Sturmian bounds for H₇⁶⁺ as an evenly spaced chain

Nuclei 1–7, each of charge 1, are fixed on the z axis at 0, 2, 4, 6, 8, 10 and 12. An electron in ℝ³, at distances r₁, …, r₇ from them, has H = −½Δ − 1/r₁ − … − 1/r₇ in atomic units. We enclose its ground energy E.

Bounds are rounded outwards (lower ones down, upper ones up), and the ratios Mv/v up for E's lower bound and down for its upper one. Gaps and percentages of −E come from the printed bounds.

The point group D∞h makes the sites within {1,7}, {2,6} and {3,5} equivalent. The table gives the distances Rᵢⱼ, the potential of the other charges Zⱼ, and ⟨H⟩ (rounded up) in each nucleus's own 1s orbital. Distances, overlaps and matrices are shown rounded, but used unrounded.
site | to 1 | to 2 | to 3 | to 4 | to 5 | to 6 | to 7 | Σ Zⱼ/Rᵢⱼ | 1s energy
1 | 0 | 2 | 4 | 6 | 8 | 10 | 12 | 1.23 | −1.69
2 | 2 | 0 | 2 | 4 | 6 | 8 | 10 | 1.64 | −2.08
3 | 4 | 2 | 0 | 2 | 4 | 6 | 8 | 1.79 | −2.23
4 | 6 | 4 | 2 | 0 | 2 | 4 | 6 | 1.83 | −2.27
Site 4 gives E ≤ −2.27, and merging all 7 units of charge gives E ≥ −24.5.

In the inner product of −½Δ + k²/2, k/rᵢ = Σₙ Pᵢₙ/n, where Pᵢₙ projects on the n² Sturmians of shell n about site i (hydrogen orbitals, all with exponent k). So H ≥ −k²/2 exactly when K = Σ ZᵢPᵢₙ/n is at most k (Birman–Schwinger). Past shell N, replacing 1/n by 1/(N+1) raises K and gives a lower bound on E, while replacing it by 0 gives an upper bound. As Σₙ Pᵢₙ = 1, either leaves a finite matrix.

For N = 1, K ≤ 3.5 + ½Σ ZᵢPᵢ₁, and that sum's nonzero eigenvalues are those of Mᵢⱼ = S(Rᵢⱼ)Zⱼ, with the overlap S(R) = (1+kR)e^(−kR). For a positive v, the top one lies between the least and greatest (Mv)ᵢ/vᵢ (Collatz–Wielandt). At k = 4.1, S(2) = 0.0025 and the rest are under 0.0005. With v = 1 the greatest ratio is 1.006. So K ≤ 3.5 + 1.006/2 ≤ 4.1, and E ≥ −8.405.
For the upper bound, K ≥ Σ ZᵢPᵢ₁. At k = 1.42, S(2) = 0.224, S(4) = 0.023, S(6) = 0.0019 and the rest are under 0.0005. Here are M, with its columns summed over equivalent sites, and a v:
M | 1,7 | 2,6 | 3,5 | 4 | v | Mv/v
1 | 1.000 | 0.224 | 0.023 | 0.002 | 2 | 1.510
2 | 0.224 | 1.000 | 0.226 | 0.023 | 4 | 1.423
3 | 0.023 | 0.226 | 1.023 | 0.224 | 5 | 1.437
4 | 0.004 | 0.046 | 0.449 | 1 | 5 | 1.486
So K reaches 1.423 ≥ 1.42, and E ≤ −1.0082.

More shells, with k tuned, give these bounds in interval arithmetic. Only functions invariant under D∞h are needed, as the ground state is positive.
N | functions | tail 7/(N+1) | lower | upper | gap/(−E) | time
1 | 4 | 7/2 | −8.02 | −1.03 | 289% | 20 ms
2 | 11 | 7/3 | −4.58 | −1.31 | 135% | 20 ms
3 | 22 | 7/4 | −3.38 | −1.63 | 72% | 20 ms
4 | 36 | 7/5 | −2.91 | −1.83 | 45% | 20 ms
6 | 75 | 1 | −2.57 | −2.11 | 19% | 40 ms
8 | 128 | 7/9 | −2.48 | −2.29 | 7.8% | 40 ms
12 | 276 | 7/13 | −2.438 | −2.402 | 1.5% | 80 ms
16 | 480 | 7/17 | −2.432 | −2.418 | 0.58% | 0.2 s
20 | 740 | 1/3 | −2.4291 | −2.4227 | 0.26% | 0.7 s
From N = 12 to 20 the gap falls like N^−3.4. The upper bound passes site 4's −2.27 by N = 8. An uncertified Ritz calculation in 301 Gaussians gives −2.4268.

A cut only misprices the weight beyond it. Here, uncertified, are the N = 20 trial state's weights ⟨Pᵢₙ⟩ in percent, the Gaussians' ⟨1/rᵢ⟩ = −∂E/∂Zᵢ, and the same derivative of the N = 2 lower bound.
site | n=1 | 2 | 3 | 4 | 5 | 6 | 7 | 8 | 9 | 10 | n>10 | ⟨1/rᵢ⟩ | at N=2
1 | 0.1 | 0.5 | 1.7 | 4.1 | 7.4 | 11.4 | 14.7 | 14.9 | 12.8 | 10.2 | 22.2 | 0.183 | 1.03
2 | 3.2 | 5.3 | 10.4 | 14.8 | 15.5 | 14.5 | 12.9 | 8.6 | 5.0 | 3.0 | 6.8 | 0.313 | 1.21
3 | 20.3 | 18.0 | 19.4 | 16.6 | 11.0 | 5.4 | 4.1 | 1.7 | 1.1 | 0.5 | 1.9 | 0.607 | 1.40
4 | 36.8 | 25.6 | 18.8 | 10.0 | 5.4 | 0.6 | 1.4 | 0.1 | 0.4 | 0.1 | 0.8 | 0.822 | 1.48
So ⟨−½Δ⟩ ≈ −2.427 + 2×0.183 + 2×0.313 + 2×0.607 + 0.822 ≈ 0.60. Cutting only some sites from 20 shells to 2 drops the lower bound from −2.430 to −3.102 for {1,7} (28% of −E), −2.896 for {2,6} (19%), −2.648 for {3,5} (9.0%) and −2.486 for {4} (2.3%).

Taking one nucleus away, with the others fixed, releases its repulsion less the rise in E:
removed | N | new E | repulsion lost | net energy released
1 | 16 | [−2.2665, −2.2584] | 1.225 | [1.054, 1.069]
2 | 16 | [−2.206, −2.194] | [1.6416, 1.6417] | [1.406, 1.425]
3 | 16 | [−2.106, −2.090] | [1.7916, 1.7917] | [1.452, 1.475]
4 | 16 | [−1.950, −1.928] | [1.8333, 1.8334] | [1.332, 1.361]
Losing nucleus 3 provably releases most among these.